Resonant atoms and molecules on the fishbone chain at filling 1

Each site of the infinite fishbone chain (a backbone of A sites, each with two B sites hanging from it) holds any number of atoms a and molecules b, with n = n_a + 2n_b. An A site (1/3 of all) has 2 backbone bonds and 2 side bonds, and a B site has 1 side bond.
H = −Σ_backbone K_ij − 3 Σ_side K_ij + Σ u_i, with K_ij = a_i†a_j + ½b_i†b_j + h.c. and u = 8n(n − 1) − 4(b†a² + h.c.).
Bound e, the lowest energy per site at mean density ⟨n⟩ = 1.

Bounds and percentage ranges are rounded outwards (lower ends down, upper ends up). Gaps and other percentages come from the printed numbers.

Anderson's bound writes H as a sum of overlapping cluster Hamiltonians h, each at least its lowest level. A chemical potential handles the density: replacing u by v = u − 4.5n shifts e by −4.5. Each h conserves N = Σ n, so small N can be diagonalized (levels at or near the minimum are rounded down, to certified floors). For the tail of large N, h is bounded by a sum of one-site floors, since ±K_ij ≤ n_i + n_j, and b†a² + h.c. ≤ 4n_b + ¼n_a(n_a − 1) gives u ≥ −15n + 7n².
A backbone bond has h = −K₁₂ + (1/8)(v₁ + v₂). On |b, 0⟩, |a, a⟩, |a², 0⟩ (symmetrized) it is [3/8, 0, −½√2; 0, −9/8, −2; −½√2, −2, 7/8]. For N = 0…6 the lowest levels are 0, −1.563, −2.4122, −2.406, −1.56, 0.21, 2.896. For whole n the floor is 0.875n² − 3.4375n ≥ 2.7n − 10.55 on each end, so h ≥ 2.7N − 21.1, which is at least −2.2 from N = 7 on.
A side bond, from A to B, has h = −3K₁₂ + (3/8)v₁ + v₂. For N = 0…6 the lowest levels are 0, −6.407, −9.08, −7.89, −3.114, 5.483, 18.365. For whole n the floor is 2.625n² − 10.3125n ≥ 10n − 39.25 on A and 7n² − 22.5n ≥ 10n − 37 on B, so h ≥ 10N − 76.25, which is at least −6.25 from N = 7 on.
So e ≥ 4.5 + 1/3 × (−2.4122) + 2/3 × (−9.08) ≥ −2.358.

For the star of bonds around an A site, let h be 0.77u − 1.94n at the centre, plus the mean of 0.23u − 0.93n − K over its 2 backbone neighbours, plus the mean of 2u − 5.74n − 6K over its 2 side neighbours. For N = 0…8 the lowest levels are 0, −6.709, −11.143, −13.006, −13.73, −14.1171, −13.578, −12.693, −10.679, and none is below −8.084 from there to N = 19. For whole n the floor is 5.39n² − 20.49n ≥ 9n − 39.96 on the centre, 0.805n² − 2.69n ≥ 9n − 42.385 on each of 2 tips and 7n² − 20.87n ≥ 9n − 31.74 on each of 2 tips, so h ≥ 9N − 188.21, which is at least −8.21 from N = 20 on. The stars add up to H with u replaced by u − 2.87n, so e ≥ 2.87 + 1/3 × (−14.1171) ≥ −1.836.

Trial states bound e from above. The best Gutzwiller product of one-site states that was found has probabilities P(0), P(1), … ≈ 0.163, 0.616, 0.207, 0.014, <0.001, … with |⟨a⟩| = 0.89 and |⟨b⟩| = 0.10 on A, and 0.137, 0.764, 0.097, 0.002, <0.001, … with |⟨a⟩| = 0.70 and |⟨b⟩| = 0.06 on B. From its unrounded amplitudes, on-site energy 1.8845 and hopping −3.0196 give e ≤ −1.135. Products of clusters of 2 and 1 sites, holding 1/2 of the side bonds, give −1.302. A pair gas starts from n = 1 everywhere, each site in its lowest state, with energy 0. Exciting a bond to the normalized first-order correction to its two sites costs Δ = 112/9, with matrix element τ = 1.886 and 4√2 on backbone and side bonds. Let ψ be the square root of a distribution that excites disjoint bonds with weight y² each, y = 0.091 and 0.34. As ψ ≥ 0 and no off-diagonal element of H is positive, other hops can be dropped, and a bond that is excited with probability w adds at most w(Δ − 2τ/y). The monomer–dimer recursion gives w ≥ 0.005374 and 0.09288. With 1/3 and 2/3 bonds per site that adds at most −1.341, so e ≤ −1.341. Matrix-product states of bond dimension 2, 4, 8 and 12 give −1.477, −1.646, −1.659 and −1.661.

In the table, a cluster's bonds first have equal weights within a class, each with its share of its ends. Then each u, n and bond gets its own weight. The chemical potential is optimized for every entry. Sectors up to the listed N are certified one by one, on symmetric states, which hold the lowest level by Perron–Frobenius. An asterisk means that the tail's floor is reached, so a higher N could do better. The stars worked out above go to a higher N than their row, and prove more. Gaps from the reweighted bounds to −1.661 are relative to T = 3.05, the size of the hopping energy in the matrix-product state.
clusters | sites | N ≤ | states in the largest sector | e ≥ (equal) | e ≥ (reweighted) | gap | seconds
bonds | 2, 2 | 18 | 385 | −2.357 | −2.332 | 22% | 0.9
pairs of adjacent bonds of one class | 3, 3 | 11 | 458 | −2.054 | −2.043 | 13% | 0.7
stars | 5 | 18 | 97298 | −2.711* | −1.839* | 5.8% | 75

For the stars, leaving the weights of n or of u unoptimized gives −1.841 or −2.354. With all weights free, also making equivalent sites agree on every P(n) up to n = 4 gives −1.756. Thus −1.756 ≤ e ≤ −1.661, and the Gutzwiller bound is too high by 17% to 21% of T.

With the hopping scaled by s, using reweighted pairs of adjacent bonds of one class:
s | e ≥ | Gutzwiller e ≤
1/4 | −0.150 | 0.000
1/2 | −0.579 | −0.039
3/4 | −1.231 | −0.462
5/4 | −2.966 | −1.951
3/2 | −3.970 | −2.862
2 | −6.141 | −4.874
As e is concave in s, the true hopping energy at s = 1 is at least (−6.141 + 1.661)/1 = −4.48 and at most (−1.661 + 0.579)/0.5 = −2.164.